Choosing operators to bound an observable: one C–H σ bond and one unpaired electron of the radical [CH2]OC

The radical C₂H₅O (SMILES [CH2]OC, with its heavy atoms numbered from the left). Bond lengths in Å: C1–H5 1.08. We keep 3 electrons in 3 localized ROHF/cc-pVDZ orbitals of the doublet, and freeze the other 22. Filled in the mean field: 1 = σ(C1–H5). Half filled: 2 = p(C1). Empty: 3 = σ*(C1–H5).

Let a_p and b_p remove an up and a down electron from orbital p, and E_pq = a_p†a_q + b_p†b_q. Then H = Σ h_pq E_pq + ½ Σ (pq|rs) (E_pq E_rs − δ_qr E_ps) is defined by these rounded integrals, with h_pq = h_qp and (pq|rs) = (qp|rs) = (rs|pq). Any others are set to zero. That can drop small repulsion integrals. With that and the rounding, this H is only a model of the active space. Energies are in millihartree.
h11 = −1864, h22 = −1219, h33 = −927, h12 = 16, h13 = −97, h23 = 21
(11|11) = 711, (11|22) = 464, (11|33) = 642, (22|22) = 528, (22|33) = 455, (33|33) = 636
(12|12) = 43, (13|13) = 150, (23|23) = 27
(11|12) = 9, (11|13) = 12, (11|23) = −17, (22|12) = −25, (22|13) = 97, (22|23) = −2, (33|12) = 12, (33|23) = −11
(12|13) = −13, (12|23) = 24, (13|23) = 15

E₀ is the lowest energy of this finite-basis H for 3 electrons with total spin 1/2. ⟨H⟩ is linear in the moments γ_pq = ⟨E_pq⟩ and Γ(pq|rs) = ⟨E_pq E_rs⟩ − δ_qr γ_ps, the spin-free one- and two-electron reduced density matrices (RDMs). As H is real, we can take the state to be real, with γ_pq = γ_qp and Γ(pq|rs) = Γ(rs|pq) = Γ(qp|sr). Minimizing ⟨H⟩ over all values of the moments that meet a chosen set of necessary conditions is a semidefinite program, and gives a lower bound (the variational 2-RDM method, or bootstrap).

Our operators are the excitations E_pq, the triplet excitations M_pq = √6 b_p†a_q, the singlet pairs S_pq = b_q a_p + b_p a_q, the triplet pairs T_pq = √6 a_q a_p, the hole pairs S† and T†, and c_p = √2 a_p and c†. The square roots only clear fractions. Averaging a state over all directions of its spin leaves γ and Γ unchanged, so we always do so, for trial states too. Then γ and Γ determine the averages of our operators' products. Normal ordering gives
⟨E_pq†E_rs⟩ = δ_pr γ_qs + Γ(qp|rs)
⟨S_pq†S_rs⟩ = Γ(pr|qs) + Γ(ps|qr)
For holes, add 2δ_pq w_rs + 2δ_rs w_pq − δ_ps w_rq − δ_rq w_ps to each Γ(pq|rs), where w = δ − γ.

The N-representability conditions that we impose are:
- Sum rules, two for the number of electrons and one for the total spin: Σ γ_pp = 3, Σ_r Γ(pq|rr) = 2γ_pq and Σ Γ(pq|qp) = 0.
- Box bounds: 0 ≤ γ_pp ≤ 2, 0 ≤ Γ(pp|qq) ≤ 4, and any other γ is within ±1 and Γ within ±2.
- ⟨A†A⟩ ≥ 0 for each single operator A above.
- The square O†O has ⟨O†O⟩ ≥ 0 for every real combination O of the operators in a chosen basis, so that their moment matrix ⟨A†B⟩ is positive semidefinite. It has a block for each type of operator, and the constant 1 counts as type E. Complete blocks give the P (S, T), Q (S†, T†) and G (E, M) conditions.

This H is small enough to diagonalize, so we do that first. To make a trial state, we take the main kets of the exact lowest state, and optimize and round their amplitudes. This trial state, which we don't normalize, gives an upper bound. In its kets, pq creates the singlet pair a_p†b_q† + a_q†b_p†, pp creates a_p†b_p†, and a lone p creates a_p†.
ψ = 200|11 2⟩ − 17|33 2⟩ + 7|23 1⟩ + 3|13 2⟩ − 2|22 3⟩ + 2|33 1⟩
Its energy is U ≈ −3365.028, and its correlation energy, counted from its first ket, is 14.0. The orbitals hold 1.98, 1.00 and 0.02 electrons. By the gap we mean U minus the lower bound, and by a gain or loss a rise or fall of the lower bound. We also solve with complete blocks beforehand, and use that bound and E₀ to judge our progress and decide when to stop.

We want to bound X = γ33 in the lowest state with this number and spin. It is the number of electrons in orbital 3, and is 0.0164 in ψ. That lowest state has ⟨H⟩ ≤ U, so we add that to the conditions, and find the least and the greatest X that they allow. We start from an empty basis, and add 8 operators by a greedy search for the energy's bound. That gives this basis:
Block M: all but M22

We first find the interval that complete blocks allow, so that we can stop if ours gets nearly as narrow. At each step we look for single operators or groups of up to three that would rule out the solution at either end, and shortlist them by cheap estimates that use ψ. We try each candidate by solving for both ends again, and keep the one that narrows the interval most per operator. Those that we show or work through are picked afterwards: the winner, the best for each end and for the energy, and a sample that favours the better ones. We give each with the lowest eigenvalue that its block would have at each end's solution, and with what it would gain for the energy's own lower bound. The ends are rounded outwards, and their rises and falls follow from the rounded ends. Choices are made before rounding, and ties or very near ties are broken arbitrarily. Gains, losses and computed bounds follow from the rounded gaps, so a very small gain or loss shows as zero. Moments, matrix entries, weights and other diagnostics are each rounded from unrounded values, so they can disagree in the last digits, or show as zero when small. Numbers are computed in floating point unless they are called proved. Proved bounds are also rounded outwards, and the proof rounds U up. By the minimizer we mean the optimal moments, taken near their analytic centre if they aren't unique.

Step 1. Now 0.0017 ≤ X ≤ 0.1148, and the gap is 16.94. We try 8 candidates, and show 7.
The solution with the least X has γ33 = 0.002 (0.016 in ψ), Γ(12|23) = −0.12 (−0.05 in ψ; coefficient 48 in ⟨H⟩, counting every term with this moment), γ11 = 1.99, γ13 = −0.02, Γ(12|21) = −1.00 and Γ(23|32) = −0.002. For O = E23 + 0.1 E21,
⟨O†O⟩ = [γ33 + Γ(23|32)] + 0.01[γ11 + Γ(12|21)] + 0.2[γ13 + Γ(12|23)] = 0.0000 + 0.0099 − 0.0280 = −0.0181, against 0.0085 in ψ.
add | eigenvalue at the least X | at the greatest | rise of the least X | fall of the greatest | gain for the energy
E12, E23, E32 | −0.0093 | −0.35 | 0.0007 | 0.0294 | 6.78
E12, E32 | −0.0081 | −0.31 | 0.0002 | 0.0214 | 4.03
E21, E23 | −0.019 | −0.22 | 0.0010 | 0.0123 | 2.91
M22 | −0.024 | −0.40 | 0.0020 | 0.0415 | 8.32
S12, S23 | −0.019 | −0.28 | 0.0010 | 0.0170 | 3.11
S22, S33 | −0.010 | −0.22 | 0.0000 | 0.0082 | 0.56
S11†, S22† | −0.11 | −0.10 | 0.0004 | 0.0019 | 1.34
We keep M22, which flips the spin in p(C1).

Step 2. Now 0.0037 ≤ X ≤ 0.0733, and the gap is 8.62. We try 15 candidates, and show 10.
The solution with the greatest X has Γ(12|12) = −0.19 (0.00 in ψ; coefficient 43 in ⟨H⟩), γ11 = 1.93, γ22 = 1, Γ(11|11) = 1.91 and Γ(22|22) = 0. For O = S22† + 0.9 S11†,
⟨O†O⟩ = [4 − 4γ22 + 2Γ(22|22)] + 0.81[4 − 4γ11 + 2Γ(11|11)] + 3.6Γ(12|12) = 0.00 + 0.08 − 0.68 = −0.60, against 0.024 in ψ.
add | at the least | at the greatest | rise | fall | energy
E11, E12, E22 | 0.0030 | −0.055 | 0.0000 | 0.0047 | 0.25
E12, E21, E33 | −0.0015 | −0.047 | 0.0001 | 0.0034 | 0.40
E12, E23, E32 | −0.0034 | −0.025 | 0.0002 | 0.0017 | 0.51
S11, S22 | 0.0066 | −0.038 | 0.0000 | 0.0034 | 0.87
S11, S22, S33 | −0.10 | −0.31 | 0.0011 | 0.0200 | 3.76
S13, S23 | −0.00085 | −0.0030 | 0.0001 | 0.0005 | 0.17
S22, S33 | −0.088 | −0.19 | 0.0009 | 0.0102 | 2.30
S11†, S22† | −0.13 | −0.33 | 0.0021 | 0.0214 | 4.27
S11†, S22†, S33† | −0.14 | −0.42 | 0.0033 | 0.0307 | 5.85
S12†, S22† | −0.0027 | −0.11 | 0.0001 | 0.0091 | 0.81
We keep S11† and S22†.

Step 3. Now 0.0058 ≤ X ≤ 0.0519, and the gap is 4.35. We try 11 candidates, and show 10.
The solution with the greatest X has Γ(23|23) = −0.17 (0.00 in ψ; coefficient 27 in ⟨H⟩), Γ(22|22) = 0 and Γ(33|33) = 0.05. For O = S22 + 0.9 S33,
⟨O†O⟩ = 2Γ(22|22) + 1.62Γ(33|33) + 3.6Γ(23|23) = 0.00 + 0.08 − 0.61 = −0.53, against 0.024 in ψ.
add | at the least | at the greatest | rise | fall | energy
E12, E23, E32 | −0.0047 | −0.021 | 0.0004 | 0.0004 | 0.41
E21, E23, E32 | −0.0053 | −0.025 | 0.0003 | 0.0002 | 0.33
E23, E32 | −0.0036 | −0.0072 | 0.0002 | 0.0001 | 0.20
S11, S22, S33 | −0.12 | −0.34 | 0.0032 | 0.0188 | 2.92
S22, S23 | −0.0019 | −0.030 | 0.0000 | 0.0015 | 0.24
S22, S33 | −0.12 | −0.30 | 0.0031 | 0.0180 | 2.86
S12† | −0.0037 | −0.060 | 0.0002 | 0.0062 | 0.69
S13† | −0.0020 | −0.019 | 0.0001 | 0.0025 | 0.33
S23† | 0 | −0.0010 | 0.0000 | 0.0001 | 0.00
S33† | −0.0084 | −0.086 | 0.0012 | 0.0093 | 1.58
We keep S22 and S33.

Step 4. Now 0.0089 ≤ X ≤ 0.0339, and the gap is 1.488. We try 15 candidates, and show 9.
The solution with the greatest X has Γ(12|22) = 0.033 (0.000 in ψ; coefficient −50 in ⟨H⟩), γ11 = 1.966, γ12 = 0.012, γ22 = 1, Γ(11|22) = 1.971, Γ(12|21) = −1 and Γ(22|22) = 0.002. For O = S12† − S22†,
⟨O†O⟩ = [2 − γ11 − γ22 + Γ(11|22) + Γ(12|21)] + [4 − 4γ22 + 2Γ(22|22)] − 2[2Γ(12|22) − 2γ12] = 0.005 + 0.004 − 0.084 = −0.075, against 0.0068 in ψ.
add | at the least | at the greatest | rise | fall | energy
E11, E12, E22 | −0.0016 | −0.021 | 0.0001 | 0.0020 | 0.085
E12, E22, E32 | −0.0024 | −0.010 | 0.0001 | 0.0009 | 0.077
E12, E23 | −0.0013 | −0.00028 | 0.0001 | 0.0000 | 0.032
S11 | −0.0012 | −0.0087 | 0.0001 | 0.0008 | 0.060
S12 | −0.00011 | −0.0030 | 0.0000 | 0.0002 | 0.012
S23 | −0.0014 | −0.014 | 0.0001 | 0.0012 | 0.113
S12† | −0.0050 | −0.041 | 0.0003 | 0.0035 | 0.244
S13† | −0.0074 | −0.0069 | 0.0004 | 0.0001 | 0.120
T12†, T13† | −0.00057 | 0.012 | 0.0001 | 0.0000 | 0.003
We keep S12†, which puts a singlet pair into σ(C1–H5) and p(C1).

Step 5. Now 0.0092 ≤ X ≤ 0.0304, and the gap is 1.244. We try 11 candidates, and show 8.
The solution with the greatest X has Γ(12|32) = −0.013 (0.000 in ψ; coefficient 48 in ⟨H⟩) and Γ(12|21) = −0.998 (−0.990 in ψ; coefficient 43 in ⟨H⟩). For A = E12 and B = E23,
⟨A†A⟩ = γ22 + Γ(12|21) = 0.0020
⟨A†B⟩ = Γ(12|32) = −0.0128, ⟨B†B⟩ = γ33 + Γ(23|32) = 0.032
So O = A + 0.4B has ⟨O†O⟩ = −0.0031, against 0.012 in ψ.
add | at the least | at the greatest | rise | fall | energy
E12, E23 | −0.0013 | −0.0027 | 0.0001 | 0.0003 | 0.045
E12, E32 | −0.0022 | −0.0062 | 0.0001 | 0.0004 | 0.047
S11 | −0.0015 | −0.011 | 0.0001 | 0.0007 | 0.062
S12 | −0.000031 | −0.0016 | 0.0000 | 0.0000 | 0.003
S23 | −0.00088 | −0.0086 | 0.0001 | 0.0007 | 0.054
S13† | −0.0080 | −0.026 | 0.0007 | 0.0032 | 0.377
S23† | −0.0024 | −0.0076 | 0.0001 | 0.0006 | 0.060
S33† | −0.0024 | −0.015 | 0.0001 | 0.0014 | 0.108
We keep S13†, which puts a singlet pair into σ(C1–H5) and σ*(C1–H5).

Step 6. Now 0.0099 ≤ X ≤ 0.0272, and the gap is 0.867. We try 10 candidates, and show 7.
The solution with the greatest X has Γ(23|23) = −0.006 (0.000 in ψ; coefficient 27 in ⟨H⟩) and Γ(13|33) = 0.0021 (0.0004 in ψ; coefficient 0 in ⟨H⟩). For A = S13, B = S22 and C = S33,
⟨A†A⟩ = Γ(11|33) + Γ(13|31) = 0
⟨A†B⟩ = 2Γ(12|32) = 0.0002, ⟨B†B⟩ = 2Γ(22|22) = 0.0026
⟨A†C⟩ = 2Γ(13|33) = 0.0042, ⟨B†C⟩ = 2Γ(23|23) = −0.0111, ⟨C†C⟩ = 2Γ(33|33) = 0.047
So O = A − 0.8B − 0.3C has ⟨O†O⟩ = −0.0023, against 0.0022 in ψ.
add | at the least | at the greatest | rise | fall | energy
E12, E32 | −0.0024 | −0.0053 | 0.0001 | 0.0004 | 0.046
S11 | −0.0017 | −0.0095 | 0.0001 | 0.0007 | 0.054
S11, S12, S23 | −0.0029 | −0.016 | 0.0002 | 0.0015 | 0.108
S12 | −0.00012 | −0.00013 | 0.0001 | 0.0000 | 0.004
S13 | −0.00017 | −0.0014 | 0.0001 | 0.0003 | 0.015
S23 | −0.00078 | −0.010 | 0.0001 | 0.0006 | 0.038
S33† | −0.0025 | −0.013 | 0.0002 | 0.0014 | 0.104
We keep S33†, which puts a singlet pair into σ*(C1–H5).

Step 7. Now 0.0101 ≤ X ≤ 0.0258, and the gap is 0.763. We try 9 candidates, and show 5.
The solution with the greatest X has Γ(13|32) = −0.007 (0.000 in ψ; coefficient 30 in ⟨H⟩). For A = S13, B = S23 and C = S12,
⟨A†A⟩ = Γ(11|33) + Γ(13|31) = 0
⟨A†B⟩ = Γ(12|33) + Γ(13|32) = −0.0071, ⟨B†B⟩ = Γ(22|33) + Γ(23|32) = 0.021
⟨A†C⟩ = Γ(11|23) + Γ(12|31) = 0.011, ⟨B†C⟩ = Γ(12|23) + Γ(13|22) = −0.10, ⟨C†C⟩ = Γ(11|22) + Γ(12|21) = 0.98
So O = A + 0.4B + 0.03C has ⟨O†O⟩ = −0.0032, against 0.00057 in ψ.
add | at the least | at the greatest | rise | fall | energy
E12, E13, E32 | −0.0015 | −0.0038 | 0.0000 | 0.0002 | 0.017
S12, S13, S23 | −0.0017 | −0.0090 | 0.0003 | 0.0014 | 0.128
S12, S23 | −0.0015 | −0.0080 | 0.0001 | 0.0007 | 0.055
S23 | −0.00088 | −0.0049 | 0.0001 | 0.0004 | 0.035
S23† | −0.0016 | −0.0045 | 0.0001 | 0.0004 | 0.035
We keep S12, S13 and S23.

Step 8. Now 0.01046 ≤ X ≤ 0.02438, and the gap is 0.635. We try 3 candidates.
The solution with the greatest X has Γ(11|22) = 1.975 (1.983 in ψ) and Γ(12|23) = −0.09 (−0.05 in ψ; coefficient 48 in ⟨H⟩). For A = S12† and B = S23†,
⟨A†A⟩ = 2 − γ11 − γ22 + Γ(11|22) + Γ(12|21) = 0.0029
⟨A†B⟩ = −γ13 + Γ(12|23) + Γ(13|22) = −0.090, ⟨B†B⟩ = 2 − γ22 − γ33 + Γ(22|33) + Γ(23|32) = 1.00
So O = A + 0.1B has ⟨O†O⟩ = −0.0051, against 0.0088 in ψ.
add | at the least | at the greatest | rise | fall | energy
E12, E32 | −0.0026 | −0.0051 | 0.00009 | 0.00031 | 0.034
S11 | −0.00058 | −0.0016 | 0.00005 | 0.00018 | 0.018
S23† | −0.0028 | −0.0061 | 0.00023 | 0.00072 | 0.076
We keep S23†, which puts a singlet pair into p(C1) and σ*(C1–H5).

We have added 12 operators. We stop here, because little is left to gain in this way. A greedy search for the energy's bound, in which we allow larger groups, would have added the same ones.
basis | least X | greatest X | energy's gap
chosen for X | 0.0106 | 0.0237 | 0.559
complete | 0.0107 | 0.0235 | 0.542

For a proof, we bound H + fX from below with our basis, where 1/|f| is about the multiplier of the energy condition at each end. The certificates, rounded to rational numbers and verified in exact arithmetic, prove that in every state with this number and spin:
⟨H⟩ + 210X ≥ −3362.781, so ⟨H⟩ ≤ −3365.027 gives X ≥ 0.0106.
⟨H⟩ − 140X ≥ −3368.340, so ⟨H⟩ ≤ −3365.027 gives X ≤ 0.0237.
So we have proved 0.0106 ≤ X ≤ 0.0237 in the lowest state of this H with this number and spin. The exact state from our earlier diagonalization has X ≈ 0.0159.